Ground-state bootstrap of a loop of three Josephson junctions

Superconducting islands 1 and 2 and the ground, 0, are joined by the junctions 1–0, 1–2 and 2–0. A junction of the default area, 1, has capacitance C and Josephson energy 10, in units of e²/2C. A further capacitance C joins 1–2. H = 4nᵀc⁻¹n + V, where c is the capacitance matrix in units of C, nⱼ = −i ∂/∂φⱼ counts Cooper pairs, with no cut-off, and
  V = −10 cos φ₁ − 10 cos φ₂ − 10 cos(φ₁ − φ₂).
Bound the ground energy E₀ on both sides.

Bounds, including derived ones, are rounded outwards (lower ones down, upper ones up). Gaps and growth factors come from the printed numbers.

Here c = [3, −2; −2, 3], so the charging energy is 2.4n₁² + 3.2n₁n₂ + 2.4n₂². The ground state is invariant under (φ₁, φ₂) → (−φ₁, −φ₂) and (φ₁, φ₂) → (φ₂, φ₁). For an angle θ, write i[H, θ] = 2κm with [θ, m] = i, and V′ = i[m, V]. The stationarity of m sin tθ is the recursion 2κt⟨m cos tθ m⟩ = ⟨V′ sin tθ⟩ − ½κt³⟨cos tθ⟩. For instance, at t = 1:
  θ = φ₁: κ = 2.4, m = (3n₁ + 2n₂)/3, V′ = (30 sin φ₁ + 20 sin φ₂ + 10 sin(φ₁ − φ₂))/3
    ⟨m cos θ m⟩ = (75 − 18⟨cos φ₁⟩ + 25⟨cos φ₂⟩ − 75⟨cos 2φ₁⟩ − 50⟨cos(φ₁ + φ₂)⟩ + 50⟨cos(φ₁ − φ₂)⟩ − 25⟨cos(2φ₁ − φ₂)⟩)/72
  θ = φ₁ − φ₂: κ = 1.6, m = 0.5n₁ − 0.5n₂, V′ = 5 sin φ₁ − 5 sin φ₂ + 10 sin(φ₁ − φ₂)
    ⟨m cos θ m⟩ = (50 + 25⟨cos φ₁⟩ + 25⟨cos φ₂⟩ − 8⟨cos(φ₁ − φ₂)⟩ − 25⟨cos(2φ₁ − φ₂)⟩ − 25⟨cos(φ₁ − 2φ₂)⟩ − 50⟨cos(2φ₁ − 2φ₂)⟩)/32

For a real periodic F, H is the local energy ε = (H exp F)/exp F plus a positive form in the operators ∂ⱼ − ∂ⱼF. Take
  F = 1.1 cos φ₁ + 1.1 cos φ₂ + 1.6 cos(φ₁ − φ₂)
  ∂₁F = −1.1 sin φ₁ − 1.6 sin(φ₁ − φ₂)
  ∂₂F = −1.1 sin φ₂ + 1.6 sin(φ₁ − φ₂)
  ε = −4.952 − 8.768 cos φ₁ − 8.768 cos φ₂ + 1.452 cos 2φ₁ + 1.936 cos(φ₁ + φ₂) − 9.376 cos(φ₁ − φ₂) + 1.452 cos 2φ₂ + 1.408 cos(2φ₁ − φ₂) + 1.408 cos(φ₁ − 2φ₂) + 2.048 cos(2φ₁ − 2φ₂)
A sum of squares proves ε ≥ −22.78, so E₀ ≥ −22.78. With more harmonics,
  F = 1.42 cos φ₁ + 1.13 cos φ₂ − 0.07 cos 2φ₁ − 0.04 cos(φ₁ + φ₂) + 1.93 cos(φ₁ − φ₂) − 0.11 cos(2φ₁ − 2φ₂)
  ε = −7.00052 − 7.6788 cos φ₁ − 9.25328 cos φ₂ + 1.74768 cos 2φ₁ + 2.46352 cos(φ₁ + φ₂) − 8.8224 cos(φ₁ − φ₂) + 1.50764 cos 2φ₂ − 0.47712 cos 3φ₁ − 0.48032 cos(2φ₁ + φ₂) + 2.64448 cos(2φ₁ − φ₂) − 0.1808 cos(φ₁ + 2φ₂) + 1.99464 cos(φ₁ − 2φ₂) + 0.02352 cos 4φ₁ + 0.0224 cos(3φ₁ + φ₂) − 0.21616 cos(3φ₁ − φ₂) + 0.0064 cos(2φ₁ + 2φ₂) + 2.27592 cos(2φ₁ − 2φ₂) − 0.24992 cos(3φ₁ − 2φ₂) − 0.19888 cos(2φ₁ − 3φ₂) + 0.02464 cos(4φ₁ − 2φ₂) − 0.67936 cos(3φ₁ − 3φ₂) + 0.03872 cos(4φ₁ − 4φ₂)
Now ε ≥ −22.58, so E₀ ≥ −22.58.

At level L, an operator O combines products of up to L of V's exponentials, and of up to L − 1 with one nⱼ. Every state has ⟨O†O⟩ ≥ 0, and the ground state is stationary and has ⟨O†[H, O]⟩ ≥ 0 too. The least and greatest ⟨H⟩ that they allow bound E₀, by exactly checked semidefinite duals. The gap is from the lower bound to the best trial energy, relative to the zero-point energy, E₀ − min V ≈ 7.66.

L | operators | lower, from ⟨O†O⟩ alone | lower | upper | gap | seconds
1 | 9 | −22.77 | −22.72 | none | 0.050 | 0.1
2 | 33 | −22.3471 | −22.3391 | −21.36 | 2.4×10⁻⁴ | 0.3
3 | 75 | −22.33789 | −22.337277 | −22.325 | 4.2×10⁻⁶ | 1

Trial states give E₀ ≤ −20.66 (a product state) and E₀ ≤ −22.337245 (all |nⱼ| ≤ 15). With constraints left out at level 2:

restriction | lower | distance from the best trial energy grows by
no exponential multiplies an nⱼ | −22.392 | ×30
only multiples of one term's angle | −22.3399 | ×1.4
⟨O†[H, O]⟩ ≥ 0 only at level 1, stationarity kept | −22.3468 | ×5.2
no product of two exponentials | −22.353 | ×8.5
no new operator uses φ₁ − φ₂ | −22.3416 | ×2.3

The constraints bound other means too. The last two columns are uncertified.

mean of | certified at level 2, with ⟨H⟩ ≤ the trial energy | an optimum of ⟨O†O⟩ ≥ 0 at level 1 | product state
cos φ₁ | [0.85931, 0.85958] | 0.86 | 0.87
cos(φ₁ − φ₂) | [0.88375, 0.88397] | 0.88 | 0.76
n₁² | [1.2703, 1.2719] | 1.13 | 0.92
n₁n₂ | [−0.7541, −0.7526] | −0.68 | 0 within 10⁻⁴

O = −0.2 sin φ₁ + 0.2 sin φ₂ − sin(φ₁ − φ₂) has zero mean, ⟨O[H, O]⟩ ≤ 1.832 and ⟨O²⟩ ≥ 0.276, so E₁ − E₀ ≤ 6.638 (diagonalization gives 6.471). With a flux phase of π/2 on junction 1–2 instead, level 2 and a trial state put E₀ in [−18.8825, −18.8810], higher by at least 3.45. With a flux phase of π on junction 1–2 instead, level 2 and a trial state put E₀ in [−10.021, −9.992], higher by at least 12.3. The harmonic approximation min V + ½Σω, with min V ≈ −30 and ω ≈ 6.93, 8.94, gives −22.065, which is provably too high.